Order of two Bloch levels at k = (1/2, 1/2) in a centred rectangular lattice with plane group c2mm

A particle in the infinite continuum has H = −∇² + V, with

V = 2 C₁
C₁ = cos x cos y

The coordinates are the phases bᵢ·r of the conventional cell's reciprocal basis, so ∇² = ∂x² + 1.5∂y², with energies in units of ħ²b₁²/2m. Reciprocal vectors G = (h, j) have integer entries with h + j even, and |G|² = h² + 1.5j².

At Bloch vector k = (1/2, 1/2), sector A is even under (x, y) → (−x, −y). Sector B is odd under (−x, −y). Bound their lowest levels, E_A and E_B, and Δ = E_B − E_A.

Bounds are rounded outwards (lower ones down, upper ones up). Percentages, and bounds on Δ for this V, come from the printed numbers.

Term by term, V ≥ v = −(2×1) = −2.

Sector A has symmetrized waves of kinetic energy 0.625, 2.625, 3.625, …, of which six are needed.

function | kinetic energy t | mean square
f₁ = cos(x/2 + y/2) | 0.625 | 1/2
f₂ = cos(3x/2 − y/2) | 2.625 | 1/2
f₃ = cos(x/2 − 3y/2) | 3.625 | 1/2
f₄ = cos(3x/2 + 3y/2) | 5.625 | 1/2
f₅ = cos(5x/2 + y/2) | 6.625 | 1/2
f₆ = cos(5x/2 − 3y/2) | 9.625 | 1/2

C₁f₁ = (1/4) f₁ + (1/4) f₂ + (1/4) f₃ + (1/4) f₄
Vf₁ = 0.5 f₁ + 0.5 f₂ + 0.5 f₃ + 0.5 f₄
C₁f₂ = (1/4) f₁ + (1/4) f₃ + (1/4) f₅ + (1/4) f₆
Vf₂ = 0.5 f₁ + 0.5 f₃ + 0.5 f₅ + 0.5 f₆

So f₁ has energy θ = 0.625 + 0.5 = 1.125, and squared couplings (after normalization) w₂ = 0.5² = 0.25, w₃ = 0.5² = 0.25 and w₄ = 0.5² = 0.25. Orthogonal to f₁ and f₂, H ≥ t + v ≥ 3.625 − 2 = 1.625. So E = 0.727 is a lower bound if the Schur complement of H − E on f₁ and f₂ is nonnegative. Each other function lowers that by at most the product of its couplings over t + v − E, which leaves 1/2 × [[a, b], [b, c]], with
a = 0.398 − 0.25/0.898 − 0.25/2.898 ≥ 0.0333
c = 1.898 − 0.25/0.898 − 0.25/3.898 − 0.25/6.898 ≥ 1.5192
|b| = |0.5 − 0.25/0.898| ≤ 0.2217
As a > 0 and ac ≥ b², E_A ≥ 0.727. From above, f₁ + u f₂ has energy (1.125 + u + 2.625 u²)/(1 + u²), and u = −0.3 gives E_A ≤ 0.974.

Sector B starts at t = 0.625, 2.625, 3.625, …, of which six are needed.

function | t | mean square
g₁ = sin(x/2 + y/2) | 0.625 | 1/2
g₂ = sin(3x/2 − y/2) | 2.625 | 1/2
g₃ = sin(x/2 − 3y/2) | 3.625 | 1/2
g₄ = sin(3x/2 + 3y/2) | 5.625 | 1/2
g₅ = sin(5x/2 + y/2) | 6.625 | 1/2
g₆ = sin(5x/2 − 3y/2) | 9.625 | 1/2

C₁g₁ = −(1/4) g₁ + (1/4) g₂ − (1/4) g₃ + (1/4) g₄
Vg₁ = −0.5 g₁ + 0.5 g₂ − 0.5 g₃ + 0.5 g₄
C₁g₂ = (1/4) g₁ + (1/4) g₃ + (1/4) g₅ + (1/4) g₆
Vg₂ = 0.5 g₁ + 0.5 g₃ + 0.5 g₅ + 0.5 g₆

Here θ = 0.625 − 0.5 = 0.125, and w₂ = 0.5² = 0.25, w₃ = 0.5² = 0.25 and w₄ = 0.5² = 0.25. Keeping g₁ and g₂, with E = −0.228 below 3.625 − 2:
a = 0.353 − 0.25/1.853 − 0.25/3.853 ≥ 0.1531
c = 2.853 − 0.25/1.853 − 0.25/4.853 − 0.25/7.853 ≥ 2.6347
|b| = |0.5 + 0.25/1.853| ≤ 0.635
As a > 0 and ac ≥ b², E_B ≥ −0.228. From above, g₁ + u g₂ has energy (0.125 + u + 2.625 u²)/(1 + u²), and u = −0.19 gives E_B ≤ 0.029.

So far −1.202 ≤ Δ ≤ −0.698, which already puts B lower. Now let P project on a sector's n functions of least kinetic energy, listed above or not. Ritz's upper bound ignores the rest. Schur's lower bound keeps the couplings to them, but lowers V to −2 among them. Aronszajn's lowers W = V + 2 ≥ 0 to WP(PWP)⁻¹PW, and also bounds the second level, which Temple's inequality needs.

sector | n | Ritz (upper) | Schur | Aronszajn | Temple | (upper − best lower)/splitting | time
A | 1 | 1.13 | 0.23 | 0.33 | no bound | 81% | 8 ms
A | 3 | 0.929 | 0.838 | 0.842 | 0.736 | 8.8% | 7 ms
A | 7 | 0.87172 | 0.87102 | 0.87103 | 0.86703 | 0.070% | 7 ms
A | 16 | 0.87113068 | 0.87113022 | 0.87113023 | 0.87112356 | 4.6×10⁻⁵% | 11 ms
B | 1 | 0.13 | −0.33 | −0.25 | −0.86 | 39% | 5 ms
B | 3 | −0.065 | −0.133 | −0.129 | −0.173 | 6.5% | 4 ms
B | 7 | −0.11209 | −0.11302 | −0.11298 | −0.11575 | 0.090% | 5 ms
B | 16 | −0.11286828 | −0.11286900 | −0.11286899 | −0.11287468 | 7.2×10⁻⁵% | 6 ms

Hence −0.98399967 ≤ Δ ≤ −0.98399851, and B is lower. Among all the levels at this k (uncertified), E_A is band 2 and E_B is band 1.

First-order perturbation theory gives Δ = −1. Second order gives 1.125 − 0.25/2 − 0.25/3 − 0.25/5 ≈ 0.8667 for A, which is provably too low, by about 0.45% of |Δ|. For B it gives 0.125 − 0.25/2 − 0.25/3 − 0.25/5 ≈ −0.1333, which is provably too low, by about 2.1% of |Δ|.

With λV in place of V, second order predicts Δ ≈ −λ.

λ | predicted | certified Δ
−1 | 1.00 | [0.983, 0.984]
0.25 | −0.250 | [−0.250, −0.249]
0.5 | −0.500 | [−0.498, −0.497]
1 | −1.00 | [−0.984, −0.983]
2 | −2.00 | [−1.89, −1.88]
4 | −4.00 | [−3.28, −3.27]